Slowest relaxation of a stirred mixture of 4 species

N particles react by
2A ⇌ A + B, k = 3 forward, 1 back
2A ⇌ 2B, k = 9 forward, 1 back
A + C ⇌ B + D, k = 6 forward, 1 back
2C ⇌ C + D, k = 2 forward, 1 back
2C ⇌ 2D, k = 4 forward, 1 back
C + D ⇌ 2D, k = 2 forward, 1 back
at rates k·nn′/N, or k·n(n − 1)/N for like reactants. Bound the master equation's least nonzero decay rate Δ, over all compositions, as N → ∞.

All bounds are rounded outwards (lower ones down, upper ones up). The percentage width comes from the printed bounds.

Write dp/dt = −Hp/N. Detailed balance holds at A:B:C:D = 1:3:1:2, so H is similar to a sum of positive terms hᵢⱼ, one for each pair of particles. It conserves n(C) + n(D). Two particles: H = [[24,−1,−2], [−6,1,0], [−18,0,2]] on AA,AB,BB; H = [[6,−1], [−6,1]] on AC,BD; H = [[12,−1,−2], [−4,3,−2], [−8,−2,4]] on CC,CD,DD; and H = 0 on any other pair. So a pair term has norm at most 25.758.

Upper bounds. The fractions obey a′ = −21a² + ab − 6ac + 2b² + bd, b′ = 21a² − ab + 6ac − 2b² − bd, c′ = −6ac + bd − 10c² − cd + 3d², d′ = 6ac − bd + 10c² + cd − 3d². Near an equilibrium, linear observables are eigenfunctions up to an error of order 1/√N, so each nonzero eigenvalue x of the linearized dynamics is at least Δ. Among the species present, its matrix is minus the Jacobian. For absent species it is instead minus the rate matrix of one such particle in that background, which counts as lost when a reaction leaves two of them. A search for equilibria with low x gave these examples. By composition A:B:C:D,
1:3:0:0 has [[39,−13,0,0], [−39,13,0,0], [0,0,6,−3], [0,0,−6,3]]/4, x²(4x − 9)(x − 13) = 0, so Δ ≤ 9/4.
0:0:1:2 has [[6,−2,0,0], [−6,2,0,0], [0,0,22,−11], [0,0,−22,11]]/3, x²(3x − 8)(x − 11) = 0, so Δ ≤ 8/3.
6:18:1:2 has [[240,−80,36,−18], [−240,80,−36,18], [6,−2,58,−29], [−6,2,−58,29]]/27, x²(243x² − 3663x + 9136) = 0, so Δ ≤ 3.155.
1:3:1:2 has [[45,−15,6,−3], [−45,15,−6,3], [6,−2,28,−14], [−6,2,−28,14]]/7, x²(49x² − 714x + 2448) = 0, so Δ ≤ (51 − 3√17)/7 ≤ 5.519.
1:3:2:4 has [[51,−17,6,−3], [−51,17,−6,3], [12,−4,50,−25], [−12,4,−50,25]]/10, x²(10x − 59)(5x − 42) = 0, so Δ ≤ 59/10.

Lower bounds. H² sums products of pair terms that coincide (≥ 0), share one particle (T) or are disjoint (R ≥ 0). If T + tR ≥ κH for n particles and some fixed t, averaging over the n-subsets of N particles gives T + tR(n − 3)/(N − 3) ≥ κH(N − 2)/(n − 2). For large N the left side is at most H², so Δ ≥ κ/(n − 2). For n = 3, κ is the least generalized eigenvalue away from the zero mode. On the classes of connected states on which H acts:
AAA,AAB,ABB,BBB: H = [[72,−2,−2,0], [−18,26,−2,−6], [−54,−6,4,0], [0,−18,0,6]], T = [[3474,−134,−96,12], [−1206,200,14,−36], [−2592,42,82,0], [324,−108,0,24]], 5κ³ − 282κ² + 1977κ − 2528 = 0, κ = 1.660
AAC,AAD,ABC,ABD,BBC,BBD: H = [[36,0,−1,−1,−2,0], [0,24,0,−1,0,−2], [−6,0,7,0,0,−2], [−12,−6,0,2,0,0], [−18,0,0,0,2,0], [0,−18,−6,0,0,4]], T = [[648,6,−18,−31,−24,2], [12,0,12,−1,0,−4], [−108,36,18,6,0,−8], [−372,−6,12,8,24,0], [−216,0,0,18,0,0], [36,−36,−24,0,0,10]], κ(14κ⁴ − 173κ³ − 2432κ² + 6491κ + 8502) = 0, κ = −9.731
ACC,ACD,ADD,BCC,BCD,BDD: H = [[24,−1,−2,0,−1,0], [−4,9,−2,0,0,−2], [−8,−2,4,0,0,0], [0,0,0,12,−1,−2], [−12,0,0,−4,4,−2], [0,−6,0,−8,−2,6]], T = [[360,−18,−24,4,−21,4], [−72,42,−12,16,8,−16], [−96,−12,0,0,8,4], [12,12,0,0,−1,−4], [−252,24,24,−4,12,−6], [48,−48,12,−16,−6,18]], κ(27κ⁴ − 409κ³ − 877κ² + 11769κ + 1962) = 0, κ = −5.394
CCC,CCD,CDD,DDD: H = [[36,−2,−2,0], [−12,18,−4,−6], [−24,−8,10,−6], [0,−8,−4,12]], T = [[876,−70,−54,24], [−420,230,−36,−66], [−648,−72,134,−66], [192,−88,−44,108]], 5κ³ − 226κ² + 3017κ − 12336 = 0, κ = 8.317
That proves nothing.
For n = 4, t = 1, κ is the least generalized eigenvalue away from the zero mode. On the classes of connected states on which H acts:
AAAA,AAAB,AABB,ABBB,BBBB: H = [[144,−3,−2,0,0], [−36,75,−4,−6,0], [−108,−18,30,−3,−12], [0,−54,−6,9,0], [0,0,−18,0,12]], T + R = [[17352,−546,−284,24,24], [−6552,4254,−224,−336,48], [−15336,−1008,736,30,−192], [2592,−3024,60,282,0], [1944,324,−288,0,120]], κ = 4.629
the 8 states connected to AAAC: κ = −7.259
the 9 states connected to AACC: κ = −4.168
the 8 states connected to ACCC: κ = −2.159
CCCC,CCCD,CCDD,CDDD,DDDD: H = [[72,−3,−2,0,0], [−24,45,−6,−6,0], [−48,−18,28,−9,−12], [0,−24,−12,21,−12], [0,0,−8,−6,24]], T + R = [[4368,−282,−152,36,24], [−2256,1806,−268,−252,144], [−3648,−804,924,−210,−336], [1152,−1008,−280,606,−360], [384,288,−224,−180,528]], κ = 18.89
That proves nothing.

Lower bounds on Δ as n grows. Knabe's version uses only the n-particle gap ε and the pair term's norm, and the other columns are κ/(n − 2):
n | largest matrix | gap ε of H ≥ | Knabe (ε − 25.758)/(n − 2) | t = 0 | t = 1 | t = 100 | seconds
3 | 6 | 0.9855 | none | fails (≈ −9.7) | fails (≈ −9.7) | fails (≈ −9.7) | 0.02
4 | 9 | 2.985 | none | fails (≈ −3.7) | fails (≈ −3.6) | fails (≈ −2.9) | 0.02
5 | 12 | 5.919 | none | fails (≈ −1.7) | fails (≈ −1.4) | 0.614 | 0.03
7 | 20 | 12.01 | none | fails (≈ −0.013) | 0.481 | 1.43 | 0.06
10 | 36 | 19.11 | none | 0.949 | 1.33 | 1.78 | 0.1
15 | 72 | 30.46 | 0.361 | 1.44 | 1.74 | 1.97 | 0.3
25 | 182 | 53.01 | 1.18 | 1.62 | 1.98 | 2.10 | 2

So 2.10 ≤ Δ ≤ 9/4, a width of 6.7% of the upper bound. A worst state (uncertified) at n = 25, t = 100 has mean composition 24:72:3:1%, against 25:75:0:0% for the best equilibrium above.